Choosing moments to bound the energy of a C₁₄H₁₄ non-Kekulé diradical with one hexagon in the Hubbard model

The molecule is C₁₄H₁₄, with the SMILES [CH2]c1cc([CH2])cc(C=CC=CC=C)c1. Its 14 carbons, numbered in that order, have one π orbital each, and the 14 bonds are 1–2–3–4–5, 6–7–…–13, 2–14, 4–6 and 7–14. The Hamiltonian is H = −t Σ hᵢⱼ + U Σ nᵢ↑nᵢ↓, where hᵢⱼ = Σσ (c†ᵢσ cⱼσ + h.c.) hops along a bond. Here t = 1 and U = 1, so energies are in units of t.

E₀ is the lowest energy of this finite lattice model with 14 π electrons. Which of 10 families of constraints raise a lower bound on it most cheaply?

Bounds are rounded outwards (lower ones down, upper ones up), and in the table of candidates, shares between 1.5% and 2% are rounded down. Unless stated otherwise, gaps and percentages come from the printed numbers.

The Hückel levels are ±2.265, ±1.833, ±1.510, ±1.414, ±1.046, ±0.374 and 0 (twice), so 14 free electrons leave an open shell, with two in the two orbitals at 0, at a total of −16.88. With the interaction, the best determinant found, with Sᶻ = 1, gives E₀ ≤ −13.6435, and a matrix-product state of bond dimension 200 gives E₀ ≤ −13.8687. Their difference, 0.2252, serves as the correlation energy.

A ground state makes the matrix ⟨A†B⟩ positive semidefinite for A, B in any list of operators, and has ⟨A†(Σnᵢ − 14)⟩ = 0, so the least ⟨H⟩ under these conditions is a lower bound. The first list has 1, cᵢσ, nᵢ, nᵢ↑nᵢ↓, cᵢ↑cᵢ↓, the spins Sᵢ and their adjoints. Averaging over spin rotations, particle–hole conjugation and the symmetry (1↔5, 2↔4, 6↔14) leaves 287 unknown moments, and the bound is −16.8816, which up to rounding is no better than dropping the interaction. No state has the optimal moments found. They make atom 12 empty, single and double with probabilities p₀ = 0.000, p₁ = 1.000 and p₂ = 0.000, for which Cauchy–Schwarz limits √(⟨h₁₁,₁₂⟩² + ⟨h₁₂,₁₃⟩²) to √(8p₁)(√p₀ + √p₂) = 0.00, yet they have √(0.984² + 1.729²) = 1.99.

At atom 2 the equations of motion are
  [c₂↑, H] = −c₁↑ − c₃↑ − c₁₄↑ + n₂↓c₂↑,
  [n₂↓c₂↑, H] = n₂↓c₂↑ − (n₂↓c₁↑ − S⁻₂c₁↓ + c†₁↓c₂↑c₂↓) − (n₂↓c₃↑ − S⁻₂c₃↓ + c†₃↓c₂↑c₂↓) − (n₂↓c₁₄↑ − S⁻₂c₁₄↓ + c†₁₄↓c₂↑c₂↓).
They suggest some of these 10 candidates, each taken together with adjoints, spin-rotated images and i ↔ j:
- Hubbard operators: nᵢ↓cᵢ↑ on the 14 atoms
- bond hops: c†ᵢσ cⱼσ′ on the 14 bonds
- bond pairs: cᵢσ cⱼσ′ on the 14 bonds
- spin-dressed electrons: Sᶻᵢcⱼ↑ + S⁻ᵢcⱼ↓ on the 14 bonds
- pair-dressed holes: c†ⱼ↓cᵢ↑cᵢ↓ on the 14 bonds
- assisted hops: Σσ (nᵢ,−σ − ½)c†ᵢσ cⱼσ on the 14 bonds
- spin-dressed Hubbard operators: Sᶻᵢ(nⱼ↓ − ½)cⱼ↑ + S⁻ᵢ(nⱼ↑ − ½)cⱼ↓ on the 14 bonds
- distant spin dressings: Sᶻᵢcₖ↑ + S⁻ᵢcₖ↓ on the 17 pairs i, k two bonds apart
- distant hops: c†ᵢσ cₖσ′ on the 17 pairs i, k two bonds apart
- three-site density matrices: ρ ⪰ 0 on the 17 connected triples

Each round tries every candidate left. The table gives the share of the remaining gap that it closes, and in brackets the moments that it adds. Of those that close at least 2% and a third of the round's largest share, the best per added moment is kept. A row ends when its family is kept. We stop after six rounds. Figures for sets whose bounds aren't printed use unrounded values.

candidate | round 1 | round 2 | round 3 | round 4 | round 5 | round 6
Hubbard operators | 88% (87)
bond hops | 75% (310) | 0% (310) | 4% (298) | 4% (276) | 2% (276) | 3% (252)
bond pairs | 39% (110) | 0% (110) | 0% (98) | 0% (98) | 0% (98) | <0.1% (86)
spin-dressed electrons | 0% (208) | 62% (300)
pair-dressed holes | 46% (188) | 9% (290) | 8% (480) | 5% (660) | 3% (828) | 11% (760)
assisted hops | 37% (624) | 0% (614) | 0% (614) | 0% (614) | <0.1% (592) | 0% (500)
spin-dressed Hubbard operators | 0% (230) | 14% (300) | 15% (458) | 18% (660)
distant spin dressings | 0% (251) | 51% (363) | 38% (587)
distant hops | 0% (536) | 0% (514) | 1.9% (480) | 0% (442) | 0% (442) | 0% (430)
three-site density matrices | 63% (416) | 15% (384) | 15% (328) | 6% (306) | 8% (238)

round | added | moments | largest block | seconds for the kept set | E₀ ≥ | gap/correlation energy
1 | Hubbard operators | 374 | 22 | 0.2 | −14.2387 | 164%
2 | spin-dressed electrons | 674 | 42 | 0.5 | −14.0107 | 63%
3 | distant spin dressings | 1261 | 64 | 2.1 | −13.9562 | 39%
4 | spin-dressed Hubbard operators | 1921 | 84 | 5.3 | −13.9408 | 32%
5 | three-site density matrices | 2159 | 84 | 10 | −13.9350 | 29%
6 | pair-dressed holes | 2919 | 104 | 18 | −13.9279 | 26%

The spin-dressed electrons work together with the Hubbard operators: they raise the bound by under 0.001 in round 1, but by 0.2280 in round 2. Once the Hubbard operators are in, the gain from bond hops falls from 2.272 to under 0.001. Leaving one family out of the final set multiplies its gap by 2.7 (Hubbard operators), 1.78 (spin-dressed electrons), 1.47 (distant spin dressings), 1.15 (spin-dressed Hubbard operators), 1.18 (three-site density matrices) and 1.12 (pair-dressed holes).

Here are some uncertified moments of the optima found, beside the symmetry-averaged trial state's. Spin correlations are left out where the energy needn't fix them yet.

moment | round 1 | round 2 | round 6 | trial state
⟨n₁↑n₁↓⟩ | 0.085 | 0.117 | 0.124 | 0.125
⟨n₂↑n₂↓⟩ | 0.211 | 0.217 | 0.222 | 0.223
⟨n₃↑n₃↓⟩ | 0.136 | 0.169 | 0.181 | 0.192
⟨n₆↑n₆↓⟩ | 0.146 | 0.176 | 0.185 | 0.200
⟨n₇↑n₇↓⟩ | 0.207 | 0.216 | 0.222 | 0.223
⟨n₈↑n₈↓⟩ | 0.174 | 0.193 | 0.204 | 0.208
⟨n₉↑n₉↓⟩ | 0.190 | 0.203 | 0.209 | 0.212
⟨h₁₂⟩ | 1.232 | 1.187 | 1.182 | 1.172
⟨h₂₃⟩ | 1.073 | 1.089 | 1.096 | 1.098
⟨h₂,₁₄⟩ | 1.030 | 1.052 | 1.054 | 1.058
⟨h₆₇⟩ | 1.173 | 1.179 | 1.185 | 1.194
⟨h₇₈⟩ | 0.905 | 0.900 | 0.889 | 0.864
⟨h₈₉⟩ | 1.462 | 1.497 | 1.517 | 1.536
⟨h₉,₁₀⟩ | 1.077 | 1.050 | 1.030 | 1.016
⟨S₁·S₂⟩ | – | −0.189 | −0.181 | −0.176
⟨S₂·S₃⟩ | – | −0.153 | −0.145 | −0.144
⟨S₂·S₁₄⟩ | – | −0.142 | −0.133 | −0.132
⟨S₆·S₇⟩ | – | −0.175 | −0.169 | −0.168
⟨S₇·S₈⟩ | – | −0.104 | −0.093 | −0.084
⟨S₈·S₉⟩ | – | −0.286 | −0.282 | −0.283

With the multipliers checked in interval arithmetic, the families kept give −13.9279 ≤ E₀ ≤ −13.8687. For other values of U, here is the bracket with the first list and Hubbard operators, and the share of it that one more family closes.

U | 2 | 4 | 8 | 16
E₀ ≤ | −11.368 | −7.818 | −4.465 | −2.326
E₀ ≥ | −12.186 | −9.242 | −5.962 | −3.333
bond hops | 2% | 4% | 2% | 1%
bond pairs | 0% | 0% | 0% | 0%
spin-dressed electrons | 60% | 56% | 56% | 58%
pair-dressed holes | 8% | 7% | 5% | 2%
assisted hops | 0% | 0% | 0% | 0%
spin-dressed Hubbard operators | 18% | 28% | 50% | 60%
distant spin dressings | 42% | 31% | 20% | 10%
distant hops | 0% | 0% | 0% | 0%
three-site density matrices | 19% | 26% | 38% | 48%